Which orbitals give the best lower bound from a few operators: 5 electrons in 4 orbitals of Cl···CH₃···SiH₃ with C 2.01 Å from Cl and 2.56 Å from Si

The reacting complex Cl···CH₃···SiH₃, with C 2.01 Å from Cl and 2.56 Å from Si, in a straight line. We keep 5 electrons in 4 atom-centred combinations of ROHF/def2-SVP orbitals of the doublet, and freeze the other 38. They are 1 = s(Cl), 2 = p(C→Cl), 3 = sp(Cl→C), 4 = sp(Si).

Let a_p and b_p remove an up and a down electron from orbital p, and E_pq = a_p†a_q + b_p†b_q. Then H = Σ h_pq E_pq + ½ Σ (pq|rs) (E_pq E_rs − δ_qr E_ps) is defined by these rounded integrals, with h_pq = h_qp and (pq|rs) = (qp|rs) = (rs|pq). Any others are set to zero. That can drop small repulsion integrals, apart from their mean field, which we add to h. With that and the rounding, this H is only a model of the active space. Energies are in millihartree.
h11 = −2460, h22 = −1551, h33 = −2056, h44 = −913, h12 = −92, h13 = −228, h14 = −9, h23 = −236, h24 = 88, h34 = −13
(11|11) = 601, (11|22) = 258, (11|33) = 512, (11|44) = 124, (22|22) = 683, (22|33) = 355, (22|44) = 251, (33|33) = 603, (33|44) = 144, (44|44) = 426
(12|12) = 3, (13|13) = 83, (23|23) = 12, (24|24) = 5
(11|12) = 14, (11|13) = −33, (11|23) = −5, (11|24) = 4, (22|12) = −27, (22|13) = 55, (22|23) = 4, (22|24) = 24, (33|12) = 5, (33|13) = 63, (33|23) = 20, (33|24) = 9, (44|12) = −8, (44|13) = 13, (44|23) = −7, (44|24) = −9
(12|13) = −10, (13|23) = 15, (13|24) = 2

E₀ is the lowest energy of this finite-basis H for 5 electrons with total spin 1/2. ⟨H⟩ is linear in the moments γ_pq = ⟨E_pq⟩ and Γ(pq|rs) = ⟨E_pq E_rs⟩ − δ_qr γ_ps, the spin-free one- and two-electron reduced density matrices (RDMs). As H is real, we can take the state to be real, with γ_pq = γ_qp and Γ(pq|rs) = Γ(rs|pq) = Γ(qp|sr). Minimizing ⟨H⟩ over all values of the moments that meet a chosen set of necessary conditions is a semidefinite program, and gives a lower bound (the variational 2-RDM method, or bootstrap).

Our operators are the excitations E_pq, the triplet excitations M_pq = √6 b_p†a_q, the singlet pairs S_pq = b_q a_p + b_p a_q, the triplet pairs T_pq = √6 a_q a_p, the hole pairs S† and T†, and c_p = √2 a_p and c†. The square roots only clear fractions. Averaging a state over all directions of its spin leaves γ and Γ unchanged, so we always do so, for trial states too. Then γ and Γ determine the averages of our operators' products. Normal ordering gives
⟨S_pq†S_rs⟩ = Γ(pr|qs) + Γ(ps|qr)
⟨T_pq†T_rs⟩ = Γ(pr|qs) − Γ(ps|qr)
For holes, add 2δ_pq w_rs + 2δ_rs w_pq − δ_ps w_rq − δ_rq w_ps to each Γ(pq|rs), where w = δ − γ.

The N-representability conditions that we impose are:
- Sum rules, two for the number of electrons and one for the total spin: Σ γ_pp = 5, Σ_r Γ(pq|rr) = 4γ_pq and Σ Γ(pq|qp) = −4.
- Box bounds: 0 ≤ γ_pp ≤ 2, 0 ≤ Γ(pp|qq) ≤ 4, and any other γ is within ±1 and Γ within ±2.
- ⟨A†A⟩ ≥ 0 for each single operator A above.
- The square O†O has ⟨O†O⟩ ≥ 0 for every real combination O of the operators in a chosen basis, so that their moment matrix ⟨A†B⟩ is positive semidefinite. It has a block for each type of operator, and the constant 1 counts as type E. Complete blocks give the P (S, T), Q (S†, T†) and G (E, M) conditions.

This H is small enough to diagonalize, so we do that first. To make a trial state, we take the main kets of the exact lowest state, and optimize and round their amplitudes. This trial state, which we don't normalize, gives an upper bound. In its kets, pq creates the singlet pair a_p†b_q† + a_q†b_p†, pp creates a_p†b_p†, and a lone p creates a_p†.
ψ = 200|11 33 4⟩ + 173|11 23 4⟩ + 100|11 22 4⟩ − 82|11 33 2⟩ + 77|11 22 3⟩ + 38|11 44 3⟩ − 35|11 24 3⟩ + 20|11 44 2⟩ − 11|33 44 1⟩ + 9|24 33 1⟩ − 7|22 33 4⟩ − 6|23 44 1⟩ − 5|13 22 4⟩ + 5|14 22 3⟩ − 3|22 44 1⟩ − 2|33 44 2⟩
Its energy is U ≈ −6783.039, and its correlation energy, counted from the determinant of its most occupied natural orbitals, is 19.4. The orbitals hold 2.00, 0.82, 1.26 and 0.92 electrons. By the gap we mean U minus the lower bound, and by a gain or loss a rise or fall of the lower bound. We also solve with complete blocks beforehand, and use that bound and E₀ to judge our progress and decide when to stop.

We start with these operators in the basis:
Complete blocks: E, M
The bound is then −6790.19.

A complete block is the same condition in any orbitals, but a few operators are not, and nor are the box bounds. We add up to 13 operators in these orbitals, and then start again in delocalized orbitals and localized orbitals that span the same space. To set that budget, we made a first run in each set of orbitals, not shown here. Each could go past 13 operators while its gap was still large, but had to stop once it had 25 or more. They added 13, 13 and 13 respectively. We took the smallest number, but at least 13. At each step we look for single operators or small groups that would rule out the current minimizer, and shortlist them, mainly by cheap estimates that use ψ. We try each candidate by solving again, and keep the one that raises the bound most per operator. Those that we show or work through are picked afterwards: the winner, and a sample that favours large gains and violations. Choices are made before rounding, and ties or very near ties are broken arbitrarily. Gains, losses and computed bounds follow from the rounded gaps, so a very small gain or loss shows as zero. Moments, matrix entries, weights and other diagnostics are each rounded from unrounded values, so they can disagree in the last digits, or show as zero when small. Numbers are computed in floating point unless they are called proved. Proved bounds are rounded outwards, and the windows between them come from the printed numbers, as do percentages. By the minimizer we mean the optimal moments, taken near their analytic centre if they aren't unique.

The dual solution is a certificate: it writes ⟨H⟩ as the bound plus nonnegative terms, such as weighted squares. A term's slack is its value in ψ, so the slacks add up to the gap and show where the bound, or ψ, falls short. In a tight certificate, an operator's square can therefore have a large weight only if the operator nearly annihilates ψ. A certificate's split into squares isn't unique, so squares that we quote in different places can come from different splits. If a square averages to −v at the minimizer, forcing it up to zero should raise the bound by about kv²/2, where k is its stiffness. A new operator often gains more than that, since it allows other squares too. One extra solve gives the stiffness of every square: 1/k = gᵀ(∇²Φ)⁻¹g, where g is the gradient of that average with respect to the independent moments, and Φ = −μ Σ log det is the interior-point solver's barrier, summed over the blocks and scalar inequalities, at the central path's point with μ = gap/200.

Step 1. The gap is 7.15. We try 22 candidates, and show 9.
Terms with most slack, taking at most one from each block: the square of M13 − 0.92 M24 + 0.73 M42 + 0.66 M32 + … with weight 12 has 2.2; the square of E44 + 0.54 E22 − 0.27 E24 − 1.53 + … with weight 332 has 1.4.
(a) The minimizer has Γ(24|24) = −0.05 (0.04 in ψ; coefficient 5 in ⟨H⟩, counting every term with this moment), Γ(44|44) = 0 (0.029 in ψ), Γ(24|44) = −0.106 (−0.082 in ψ; coefficient −18 in ⟨H⟩), Γ(22|22) = 0.22, Γ(22|24) = −0.14, Γ(22|44) = 0.70 and Γ(24|42) = −0.17. For O = S44 + 0.5 S24 + 0.4 S22,
⟨O†O⟩ = 2Γ(44|44) + 0.25[Γ(22|44) + Γ(24|42)] + 0.32Γ(22|22) + 2Γ(24|44) + 1.6Γ(24|24) + 0.8Γ(22|24) = 0.00 + 0.13 + 0.07 − 0.21 − 0.08 − 0.11 = −0.20, against 0.043 in ψ.
Adding S22, S24 and S44 would give the enlarged matrix the lowest eigenvalue −0.14, whose eigenvector's square has stiffness 280, which suggests a gain of 2.7. They gain 2.66.
(b) The minimizer has Γ(13|13) = −0.041 (−0.011 in ψ; coefficient 83 in ⟨H⟩). For A = S11† and B = S33†,
⟨A†A⟩ = 4 − 4γ11 + 2Γ(11|11) = 0.003
⟨A†B⟩ = 2Γ(13|13) = −0.082, ⟨B†B⟩ = 4 − 4γ33 + 2Γ(33|33) = 0.24
So O = A + 0.3B has ⟨O†O⟩ = −0.025, against 0.016 in ψ.
Adding S11† and S33† would give eigenvalue −0.023 and stiffness 2800, so we expect 0.74. They gain 1.74.
Gains from other candidates: S22 and S44 → 0.06; S23, S33 and S44 → 1.61; S24 and S44 → 1.65; S33 and S44 → 0.21; S34 and S44 → 0.39; S11† and S22† → 0.34; T23† and T24† → 0.09.
We keep S22, S24 and S44. To see why S44 and S24 go together, note that S44|11 44 3⟩ = −2 S24|11 23 4⟩. These kets have amplitudes 38 and 173 in ψ, so they cancel in S44 + 0.44 S24. Its square averages to 0.012 in ψ, against 0.059 for S44 alone. The new certificate has S24 in the square of S44 + 0.44 S24 + 0.22 S22, with weight 29, and its cross terms with S24 supply 11 of the coefficient 48 of Γ(22|24) in ⟨H⟩.

Step 2. The gap is 4.49. We try 22 candidates, and show 9.
Terms with most slack: the square of E44 + 0.83 E22 + 0.43 E13 − 2.16 + … with weight 243 has 1.2; the square of M13 + 0.84 M32 − 0.31 M33 − 0.26 M11 + … with weight 51 has 1.0; the square of S44 + 0.44 S24 + 0.22 S22 with weight 29 has 0.38.
(a) The minimizer has Γ(33|33) = 0.648 (0.675 in ψ) and Γ(23|33) = 0.572 (0.593 in ψ; coefficient 40 in ⟨H⟩). For A = S33†, B = S23† and C = S44†,
⟨A†A⟩ = 4 − 4γ33 + 2Γ(33|33) = 0.275
⟨A†B⟩ = −2γ23 + 2Γ(23|33) = −0.562, ⟨B†B⟩ = 2 − γ22 − γ33 + Γ(22|33) + Γ(23|32) = 1.08
⟨A†C⟩ = 2Γ(34|34) = −0.11, ⟨B†C⟩ = 2Γ(24|34) = −0.03, ⟨C†C⟩ = 4 − 4γ44 + 2Γ(44|44) = 0.38
So O = A + 0.5B + 0.3C has ⟨O†O⟩ = −0.058, against 0.016 in ψ.
Adding S23†, S33† and S44† would give eigenvalue −0.044 and stiffness 320, so we expect 0.31. They gain 0.69.
(b) The minimizer has γ23 = 0.853 (0.871 in ψ; coefficient −472 in ⟨H⟩) and γ22 = 0.832 (0.818 in ψ). For A = T13†, B = T12† and C = T23†,
⟨A†A⟩ = 6 − 3γ11 − 3γ33 + Γ(11|33) − Γ(13|31) = 0.002
⟨A†B⟩ = −3γ23 + Γ(11|23) − Γ(12|31) = −0.0003, ⟨B†B⟩ = 6 − 3γ11 − 3γ22 + Γ(11|22) − Γ(12|21) = 0.009
⟨A†C⟩ = −3γ12 + Γ(12|33) − Γ(13|32) = −0.019, ⟨B†C⟩ = 3γ13 + Γ(12|23) − Γ(13|22) = 0.025, ⟨C†C⟩ = 6 − 3γ22 − 3γ33 + Γ(22|33) − Γ(23|32) = 0.086
So O = A − 0.7B + 0.4C has ⟨O†O⟩ = −0.0086, against 0.00026 in ψ.
Adding T12†, T13† and T23† would give eigenvalue −0.0054 and stiffness 21000, so we expect 0.31. They gain 0.41.
(c) The minimizer has Γ(13|13) = −0.040 (−0.011 in ψ; coefficient 83 in ⟨H⟩). For A = S11† and B = S33†,
⟨A†A⟩ = 4 − 4γ11 + 2Γ(11|11) = 0.002
⟨A†B⟩ = 2Γ(13|13) = −0.079, ⟨B†B⟩ = 4 − 4γ33 + 2Γ(33|33) = 0.28
So O = A + 0.3B has ⟨O†O⟩ = −0.020, against 0.016 in ψ.
Adding S11† and S33† would give eigenvalue −0.019 and stiffness 3700, so we expect 0.67. They gain 1.52.
Gains from other candidates: S14 → 0.08; S14, S33 and S34 → 0.22; S33 → 0.09; S11† and S13† → 0.09; S11†, S23† and S33† → 1.99; T13† and T23† → 0.10.
We keep S11† and S33†. Note that S11†|22 33 4⟩ = S33†|11 22 4⟩. These kets have amplitudes −7 and 100 in ψ, so they cancel in S11† + 0.07 S33†. Its square averages to 0.000012 in ψ, against 0.0015 for S11† alone. The new certificate has S33† in the square of S11† + 0.09 S33†, with weight 237.

In tables, O combines the new operators, and perhaps some already in the basis, so that its square has a negative average at the minimizer.

Steps 3 to 10, showing only what we keep:
step | gap | add | O | ⟨O†O⟩ | in ψ | gain
3 | 2.968 | S23† | S33† + 0.5 S23† | −0.013 | 0.0045 | 0.467
4 | 2.501 | S44† | S33† + 0.5 S23† + 0.3 S44† | −0.032 | 0.016 | 0.284
5 | 2.217 | S23 | S44 + 0.9 S22 + 0.7 S24 − 0.4 S23 | −0.049 | 0.011 | 0.262
6 | 1.955 | S13† | S13† − 0.1 S33† − 0.1 S44† | −0.0023 | 0.0016 | 0.136
7 | 1.819 | S22† | S33† − 0.5 S22† + 0.2 S44† | −0.0052 | 0.00092 | 0.080
8 | 1.739 | S24† | S33† − 0.8 S44† − 0.7 S22† + 0.7 S24† | −0.028 | 0.011 | 0.355
9 | 1.384 | S14 | S44 + 0.3 S24 − 0.07 S14 | −0.0017 | 0.0016 | 0.094
10 | 1.290 | S12† | S12† + 0.9 S44† − 0.6 S24† + 0.1 S22† | −0.0072 | 0.0030 | 0.095

With 13 operators added, the bound is −6784.234 and the gap is 1.195.

The sum-of-squares certificate for the conditions that we chose, rounded to rational numbers and verified in exact arithmetic, proves E₀ ≥ −6784.234. These are some of its main squares:
weight | operator | slack
74 | E22 + 0.63 E32 + 0.34 E13 − 0.92 + … | 0.06
60 | S33† − 0.61 S12† − 0.53 S22† + 0.13 S24† + … | 0.01
43 | M32 − 0.73 M33 − 0.67 M23 − 0.58 M11 + … | 0.37
Note that S33†|11 22 4⟩ = S22†|11 33 4⟩. These kets have amplitudes 100 and 200 in ψ, so they cancel in S33† − 0.5 S22†. Its square averages to 0.022 in ψ, against 0.30 for S33† alone.
The operator M33 + 0.8 M23 puts an electron into the bonding combination of sp(Cl→C) and p(C→Cl), φ3 + 0.8φ2 (where φ_p is orbital p), which already holds 1.94 electrons. So its square averages to only 0.16 in ψ, against 1.8 for M33 alone.

With the trial state, we have proved −6784.234 ≤ E₀ ≤ −6783.038, a window of 1.196, or 6.2% of ψ's correlation energy. Our earlier diagonalization gave E₀ ≈ −6783.109, so the lower bound is off by 1.125 and the upper by 0.071.

Now take delocalized orbitals. In terms of the first set of orbitals χ, they are:
1 = s(Cl) + σ(C–Cl) ≈ 0.91χ1 + 0.26χ2 + 0.32χ3
2 = s(Cl) − σ(C–Cl) ≈ 0.41χ1 − 0.55χ2 − 0.71χ3 + 0.13χ4
3 = sp(Si) ≈ −0.19χ2 + 0.29χ3 + 0.94χ4
4 = σ*(C–Cl) ≈ 0.77χ2 − 0.55χ3 + 0.32χ4
The integrals are rounded afresh, so E₀ may change a little:
h11 = −2575, h22 = −1974, h33 = −1042, h44 = −1391, h12 = 17, h13 = −65, h14 = 127, h23 = 129, h24 = −92, h34 = 259
(11|11) = 560, (11|22) = 461, (11|33) = 175, (11|44) = 365, (22|22) = 452, (22|33) = 199, (22|44) = 406, (33|33) = 379, (33|44) = 255, (44|44) = 485
(12|12) = 98, (13|13) = 10, (14|14) = 41, (23|23) = 28, (24|24) = 107, (34|34) = 38
(11|12) = 15, (11|13) = 25, (11|14) = −54, (11|23) = −73, (11|24) = 77, (11|34) = −83, (22|12) = −10, (22|13) = 14, (22|14) = −13, (22|23) = −48, (22|24) = 10, (22|34) = −74, (33|12) = −24, (33|13) = −4, (33|14) = 2, (33|23) = 42, (33|24) = −29, (33|34) = 47, (44|12) = −62, (44|13) = 15, (44|23) = −4, (44|24) = −87, (44|34) = −56
(12|13) = −25, (12|14) = 31, (12|23) = −15, (12|24) = 52, (12|34) = 3, (13|14) = −19, (13|23) = −4, (13|34) = −7, (14|23) = 11, (14|24) = −25, (14|34) = 7, (23|24) = −37, (23|34) = 23, (24|34) = −4

As before, we first diagonalize H, solve with complete blocks, and make a trial state:
ψ = 500|11 22 3⟩ − 58|11 44 3⟩ + 32|11 34 2⟩ − 25|11 33 4⟩ − 18|11 33 2⟩ − 11|12 44 3⟩ − 8|22 44 3⟩ + 6|13 22 4⟩ + 5|11 24 3⟩ + 4|14 33 2⟩ − 4|22 33 4⟩ + 3|14 22 3⟩ + 3|22 44 1⟩
Its energy is U ≈ −6788.593, and its correlation energy, counted from its first ket, is 18.6. The orbitals hold 2.00, 1.96, 1.00 and 0.04 electrons.

With the same starting basis, the bound is −6795.72.

Step 1. The gap is 7.13. We try 22 candidates, and show 8.
Terms with most slack: the square of M34 − 0.87 M12 + 0.64 M23 − 0.59 M44 + … with weight 17 has 2.2; the square of E33 + 0.56 E23 + 0.51 E34 − 1.52 + … with weight 215 has 1.7.
(a) The minimizer has Γ(34|34) = −0.12 (0.00 in ψ; coefficient 38 in ⟨H⟩), Γ(22|22) = 1.94, Γ(23|23) = −0.08, Γ(24|24) = −0.28, Γ(33|33) = 0.00 and Γ(44|44) = 0.05. For O = S33 + S44 + 0.2 S22,
⟨O†O⟩ = 2Γ(33|33) + 2Γ(44|44) + 0.08Γ(22|22) + 4Γ(34|34) + 0.8Γ(23|23) + 0.8Γ(24|24) = 0.00 + 0.10 + 0.16 − 0.48 − 0.06 − 0.22 = −0.50, against 0.048 in ψ.
Adding S22, S33 and S44 would give eigenvalue −0.25 and stiffness 75, so we expect 2.3. They gain 2.17.
(b) The minimizer has γ34 = −0.05 (−0.01 in ψ; coefficient 518 in ⟨H⟩) and γ44 = 0.062 (0.038 in ψ). For A = T24†, B = T23† and C = T34†,
⟨A†A⟩ = 6 − 3γ22 − 3γ44 + Γ(22|44) − Γ(24|42) = 0.008
⟨A†B⟩ = −3γ34 + Γ(22|34) − Γ(23|42) = 0.030, ⟨B†B⟩ = 6 − 3γ22 − 3γ33 + Γ(22|33) − Γ(23|32) = 0.08
⟨A†C⟩ = −3γ23 + Γ(23|44) − Γ(24|43) = −0.17, ⟨B†C⟩ = 3γ24 + Γ(23|34) − Γ(24|33) = −0.13, ⟨C†C⟩ = 6 − 3γ33 − 3γ44 + Γ(33|44) − Γ(34|43) = 2.90
So O = A − 0.3B + 0.04C has ⟨O†O⟩ = −0.0086, against 0.014 in ψ.
Adding T23†, T24† and T34† would give eigenvalue −0.0077 and stiffness 820, so we expect 0.02. They gain 0.04.
(c) For O = S33 + 0.8 S44,
⟨O†O⟩ = 2Γ(33|33) + 1.28Γ(44|44) + 3.2Γ(34|34) = 0.00 + 0.06 − 0.38 = −0.32, against 0.052 in ψ.
Adding S33 and S44 would give eigenvalue −0.19 and stiffness 90, so we expect 1.6. They gain 1.42.
Gains from other candidates: S23 and S33 → 0.02; S11†, S22† and S33† → 0.32; S11† and S33† → 0.08; S22† and S33† → 0.20; S22†, S33† and S44† → 0.60.
We keep S22, S33 and S44. Note that S44|11 44 3⟩ = S22|11 22 3⟩. These kets have amplitudes −58 and 500 in ψ, so they cancel in S44 + 0.12 S22. Its square averages to 0.0050 in ψ, against 0.057 for S44 alone. The new certificate has S22 in the square of S44 + 0.99 S33 + 0.17 S22, with weight 7.9, and its cross terms with S22 supply 5.3 of the coefficient 28 of Γ(23|23) in ⟨H⟩.

Step 2. The gap is 4.96. We try 22 candidates, and show 8.
(a) The minimizer has Γ(23|23) = −0.070 (0.00 in ψ; coefficient 28 in ⟨H⟩), γ22 = 1.949, γ33 = 0.999, Γ(22|22) = 1.94 and Γ(33|33) = 0.010. For O = S33† + 0.8 S22†,
⟨O†O⟩ = [4 − 4γ33 + 2Γ(33|33)] + 0.64[4 − 4γ22 + 2Γ(22|22)] + 3.2Γ(23|23) = 0.024 + 0.054 − 0.224 = −0.146, against 0.040 in ψ.
Adding S22† and S33† would give eigenvalue −0.090 and stiffness 73, so we expect 0.30. They gain 0.33.
(b) The minimizer has Γ(33|34) = −0.0199 (−0.010 in ψ; coefficient 94 in ⟨H⟩), Γ(33|44) = 0.055 and Γ(34|43) = −0.014. For O = S33 + 0.8 S34,
⟨O†O⟩ = 2Γ(33|33) + 0.64[Γ(33|44) + Γ(34|43)] + 3.2Γ(33|34) = 0.0200 + 0.0262 − 0.0637 = −0.0175, against 0.0030 in ψ.
Adding S34 would give eigenvalue −0.019 and stiffness 3400, so we expect 0.61. It gains 0.48.
Gains from other candidates: S23 → 0.09; S11†, S22† and S33† → 0.59; S12† and S33† → 0.02; T12†, T13† and T14† → 0.39; T13† and T14† → 0.31; T13†, T14† and T24† → 0.32.
We keep S34, which takes a singlet pair from sp(Si) and σ*(C–Cl). Since S34 takes an electron from the nearly empty σ*(C–Cl), it nearly annihilates ψ, and its square averages to only 0.031 there. The new certificate has S34 in the square of S33 + 0.78 S34 + 0.39 S44 + 0.07 S22, with weight 22, and its cross terms with S34 supply 67 of the coefficient 94 of Γ(33|34) in ⟨H⟩.

Steps 3 to 8, showing only what we keep:
step | gap | add | O | ⟨O†O⟩ | in ψ | gain
3 | 4.48 | S11†, S22†, S33†, S44† | S33† + 0.9 S22† + 0.6 S11† + 0.1 S44† | −0.32 | 0.011 | 1.30
4 | 3.18 | S34† | S11† + 0.8 S22† − 0.2 S34† + 0.1 S44† | −0.019 | 0.011 | 0.71
5 | 2.472 | S23† | S23† − 0.8 S11† + 0.1 S34† | −0.017 | 0.012 | 0.460
6 | 2.012 | S24† | S11† + S24† | −0.0091 | 0.0030 | 0.357
7 | 1.655 | S12† | S12† − 0.9 S23† + 0.3 S22† − 0.1 S34† | −0.0093 | 0.0094 | 0.251
8 | 1.404 | S13† | S13† + 0.7 S24† − 0.6 S12† | −0.0040 | 0.00063 | 0.088

With 13 operators added, the bound is −6789.909 and the gap is 1.316.

The sum-of-squares certificate for the conditions that we chose, rounded to rational numbers and verified in exact arithmetic, proves E₀ ≥ −6789.909. These are some of its main squares:
weight | operator | slack
181 | E33 + 0.41 E34 + 0.38 E12 − 1.54 + … | 0.13
103 | M24 − 0.18 M12 − 0.16 M23 − 0.12 M42 + … | 0.31
72 | E24 − 0.29 E44 − 0.21 E22 + 0.47 + … | 0.02
Since E34 takes an electron from the nearly empty σ*(C–Cl), it nearly annihilates ψ, and its square averages to only 0.028 there.

With the trial state, we have proved −6789.909 ≤ E₀ ≤ −6788.593, a window of 1.316, or 7.1% of ψ's correlation energy. Our earlier diagonalization gave E₀ ≈ −6788.676, so the lower bound is off by 1.233 and the upper by 0.083.

Now take localized orbitals. In terms of the first set of orbitals χ, they are:
1 = s(Cl) ≈ χ1
2 = σ(C–Cl) ≈ 0.61χ2 + 0.78χ3 − 0.12χ4
3 = sp(Si) ≈ −0.19χ2 + 0.29χ3 + 0.94χ4
4 = σ*(C–Cl) ≈ 0.77χ2 − 0.55χ3 + 0.32χ4
The integrals are rounded afresh, so E₀ may change a little:
h11 = −2460, h22 = −2089, h33 = −1042, h44 = −1391, h12 = −237, h13 = −6, h14 = 77, h23 = −144, h24 = 136, h34 = 259
(11|11) = 600, (11|22) = 406, (11|33) = 161, (11|44) = 326, (22|22) = 522, (22|33) = 213, (22|44) = 445, (33|33) = 379, (33|44) = 255, (44|44) = 485
(12|12) = 43, (13|13) = 10, (14|14) = 34, (23|23) = 28, (24|24) = 115, (34|34) = 38
(11|12) = −17, (11|13) = −29, (11|14) = 21, (11|23) = 75, (11|24) = −105, (11|34) = −79, (22|12) = 55, (22|13) = 14, (22|14) = −47, (22|23) = 52, (22|24) = −2, (22|34) = −78, (33|12) = 7, (33|13) = 13, (33|14) = −10, (33|23) = −40, (33|24) = 27, (33|34) = 47, (44|12) = 26, (44|13) = 12, (44|14) = −36, (44|23) = 10, (44|24) = 79, (44|34) = −56
(12|13) = 19, (12|14) = −37, (12|23) = 8, (12|24) = −7, (12|34) = −6, (13|14) = −17, (13|23) = −3, (13|24) = 8, (13|34) = 3, (14|23) = −2, (14|24) = −8, (14|34) = 5, (23|24) = −38, (23|34) = −23, (24|34) = 7

As before, we first diagonalize H, solve with complete blocks, and make a trial state:
ψ = 500|11 22 3⟩ − 57|11 44 3⟩ − 31|11 34 2⟩ − 24|11 33 4⟩ + 17|11 33 2⟩ − 11|12 44 3⟩ − 8|22 33 1⟩ + 8|22 34 1⟩ − 8|22 44 3⟩ − 6|11 24 3⟩ − 5|22 33 4⟩ − 4|12 33 4⟩ + 3|24 33 1⟩
Its energy is U ≈ −6788.524, and its correlation energy, counted from its first ket, is 18.5. The orbitals hold 2.00, 1.96, 1.00 and 0.04 electrons.

With the same starting basis, the bound is −6795.83.

Steps 1 and 2, showing only what we keep:
step | gap | add | O | ⟨O†O⟩ | in ψ | gain
1 | 7.31 | S22, S33, S44 | S33 + S44 + 0.2 S22 | −0.52 | 0.050 | 2.19
2 | 5.12 | S34 | S33 + 0.8 S34 | −0.021 | 0.0025 | 0.58

Step 3. The gap is 4.54. We try 22 candidates, and show 8.
Slack in each block or other part of the certificate, leaving out any that rounds to zero: E 2.52, M 1.80, S 0.22.
(a) The minimizer has Γ(23|23) = −0.071 (0.00 in ψ; coefficient 28 in ⟨H⟩), γ22 = 1.949, γ33 = 1.007, Γ(22|22) = 1.94 and Γ(33|33) = 0.02. For O = S33† + 0.8 S22†,
⟨O†O⟩ = [4 − 4γ33 + 2Γ(33|33)] + 0.64[4 − 4γ22 + 2Γ(22|22)] + 3.2Γ(23|23) = 0.012 + 0.054 − 0.227 = −0.161, against 0.038 in ψ.
Adding S22† and S33† would give eigenvalue −0.10 and stiffness 74, so we expect 0.37. They gain 0.48.
(b) The minimizer has γ34 = −0.029 (−0.010 in ψ; coefficient 518 in ⟨H⟩) and γ44 = 0.049 (0.037 in ψ). For A = T14† and B = T13†,
⟨A†A⟩ = 6 − 3γ11 − 3γ44 + Γ(11|44) − Γ(14|41) = 0.0021
⟨A†B⟩ = −3γ34 + Γ(11|34) − Γ(13|41) = 0.0068, ⟨B†B⟩ = 6 − 3γ11 − 3γ33 + Γ(11|33) − Γ(13|31) = 0.004
So O = A − 0.9B has ⟨O†O⟩ = −0.0069, against 0.00091 in ψ.
Adding T13† and T14† would give eigenvalue −0.0037 and stiffness 8500, so we expect 0.06. They gain 0.08.
(c) The minimizer has Γ(23|23) = −0.07 (0.00 in ψ; coefficient 28 in ⟨H⟩) and Γ(13|13) = −0.034 (0.000 in ψ; coefficient 10 in ⟨H⟩). For A = S33†, B = S22†, C = S11† and D = S44†,
⟨A†A⟩ = 4 − 4γ33 + 2Γ(33|33) = 0.00
⟨A†B⟩ = 2Γ(23|23) = −0.14, ⟨B†B⟩ = 4 − 4γ22 + 2Γ(22|22) = 0.08
⟨A†C⟩ = 2Γ(13|13) = −0.07, ⟨B†C⟩ = 2Γ(12|12) = 0.00, ⟨C†C⟩ = 4 − 4γ11 + 2Γ(11|11) = 0.00
⟨A†D⟩ = 2Γ(34|34) = 0.02, ⟨B†D⟩ = 2Γ(24|24) = −0.52, ⟨C†D⟩ = 2Γ(14|14) = −0.14, ⟨D†D⟩ = 4 − 4γ44 + 2Γ(44|44) = 3.88
So O = A + 0.9B + 0.6C + 0.1D has ⟨O†O⟩ = −0.34, against 0.010 in ψ.
Adding S11†, S22†, S33† and S44† would give eigenvalue −0.16 and stiffness 73, so we expect 0.93. They gain 1.34.
Gains from other candidates: S24 → 0.23; S12† and S33† → 0.03; S22†, S33† and S44† → 0.59; S23† and S33† → 0.15; T13†, T14†, T23† and T24† → 0.34.
We keep S11†, S22†, S33† and S44†. Note that S22†|11 44 3⟩ = S44†|11 22 3⟩. These kets have amplitudes −57 and 500 in ψ, so they cancel in S22† + 0.11 S44†. Its square averages to 0.0091 in ψ, against 0.060 for S22† alone. The new certificate has S44† in the square of S11† + 0.35 S22† + 0.13 S33† + 0.06 S44†, with weight 78, and its cross terms with S44† supply 20 of the coefficient 34 of Γ(14|14) in ⟨H⟩.

Step 4. The gap is 3.20. We try 19 candidates, and show 9.
Slack by part: E 1.57, M 1.36, S 0.02, S† 0.25.
Terms with most slack: the square of E33 − 0.82 E23 + 0.57 E24 − 1.32 + … with weight 94 has 1.0; the square of M24 + 0.6 M12 + 0.54 M11 − 0.49 M44 + … with weight 49 has 0.5.
(a) The minimizer has Γ(12|14) = 0.006 (0.001 in ψ; coefficient −74 in ⟨H⟩) and γ44 = 0.047 (0.037 in ψ). For A = S11† and B = S24†,
⟨A†A⟩ = 4 − 4γ11 + 2Γ(11|11) = 0.003
⟨A†B⟩ = 2Γ(12|14) = 0.012, ⟨B†B⟩ = 2 − γ22 − γ44 + Γ(22|44) + Γ(24|42) = 0.005
So O = A − 0.9B has ⟨O†O⟩ = −0.015, against 0.0023 in ψ.
Adding S24† would give eigenvalue −0.012 and stiffness 4500, so we expect 0.32. It gains 0.41.
(b) The minimizer has Γ(11|22) = 3.898 (3.919 in ψ) and Γ(13|23) = 0.004 (0.000 in ψ; coefficient −6 in ⟨H⟩). For A = S33† and B = S12†,
⟨A†A⟩ = 4 − 4γ33 + 2Γ(33|33) = 0.003
⟨A†B⟩ = 2Γ(13|23) = 0.0088, ⟨B†B⟩ = 2 − γ11 − γ22 + Γ(11|22) + Γ(12|21) = 0.006
So O = A − 0.9B has ⟨O†O⟩ = −0.0080, against 0.0019 in ψ.
Adding S12† would give eigenvalue −0.0058 and stiffness 220, so we expect less than 0.01. It gains 0.05.
(c) The minimizer has Γ(13|14) = 0.036 (0.010 in ψ; coefficient −34 in ⟨H⟩) and Γ(22|22) = 1.942 (1.953 in ψ). For A = S11†, B = S22†, C = S34† and D = S44†,
⟨A†A⟩ = 4 − 4γ11 + 2Γ(11|11) = 0.003
⟨A†B⟩ = 2Γ(12|12) = 0.005, ⟨B†B⟩ = 4 − 4γ22 + 2Γ(22|22) = 0.079
⟨A†C⟩ = 2Γ(13|14) = 0.071, ⟨B†C⟩ = 2Γ(23|24) = 0.116, ⟨C†C⟩ = 2 − γ33 − γ44 + Γ(33|44) + Γ(34|43) = 0.99
⟨A†D⟩ = 2Γ(14|14) = −0.079, ⟨B†D⟩ = 2Γ(24|24) = −0.49, ⟨C†D⟩ = −2γ34 + 2Γ(34|44) = 0.06, ⟨D†D⟩ = 4 − 4γ44 + 2Γ(44|44) = 3.89
So O = A + 0.8B − 0.2C + 0.1D has ⟨O†O⟩ = −0.022, against 0.011 in ψ.
Adding S34† would give eigenvalue −0.018 and stiffness 3000, so we expect 0.49. It gains 0.79.
Gains from other candidates: S23 → 0.04; S24 → 0.03; S23† and S24† → 1.03; S23† and S34† → 1.18; T13†, T14† and T24† → 0.29; T14† and T24† → 0.10.
We keep S34†, which puts a singlet pair into sp(Si) and σ*(C–Cl). The new certificate has S34† in the square of S11† + 0.39 S22† + 0.11 S33† − 0.07 S34† + …, with weight 92, and its cross terms with S34† supply −27 of the coefficient −34 of Γ(13|14) in ⟨H⟩.

Steps 5 to 8, showing only what we keep:
step | gap | add | O | ⟨O†O⟩ | in ψ | gain
5 | 2.414 | S23† | S23† + 0.8 S11† − 0.1 S34† | −0.019 | 0.011 | 0.397
6 | 2.017 | S24† | S11† − S24† | −0.0087 | 0.0029 | 0.456
7 | 1.561 | S12† | S12† − S33† | −0.040 | 0.0024 | 0.207
8 | 1.354 | S13† | S13† + 0.6 S24† + 0.5 S12† | −0.0028 | 0.00010 | 0.125

With 13 operators added, the bound is −6789.753 and the gap is 1.229.

The sum-of-squares certificate for the conditions that we chose, rounded to rational numbers and verified in exact arithmetic, proves E₀ ≥ −6789.753. These are some of its main squares:
weight | operator | slack
152 | E33 + 0.47 E34 − 0.21 E12 − 1.24 + … | 0.12
111 | M24 − 0.19 M23 − 0.18 M44 − 0.12 M42 + … | 0.39
78 | E24 + 0.26 E44 + 0.19 E22 − 0.43 + … | 0.03

With the trial state, we have proved −6789.753 ≤ E₀ ≤ −6788.524, a window of 1.229, or 6.6% of ψ's correlation energy. Our earlier diagonalization gave E₀ ≈ −6788.622, so the lower bound is off by 1.131 and the upper by 0.098.

Each set of orbitals has its own trial state, and complete blocks would leave them gaps of 0.736, 0.777 and 0.777. So to compare them, we give how far each gap is above that:
operators added, at most | atom-centred orbitals | delocalized orbitals | localized orbitals
0 | 6.41 | 6.35 | 6.53
3 | 3.75 | 4.18 | 4.34
5 | 2.232 | 3.70 | 3.76
8 | 1.219 | 2.40 | 2.42
10 | 1.003 | 1.235 | 1.240
13 | 0.459 | 0.539 | 0.452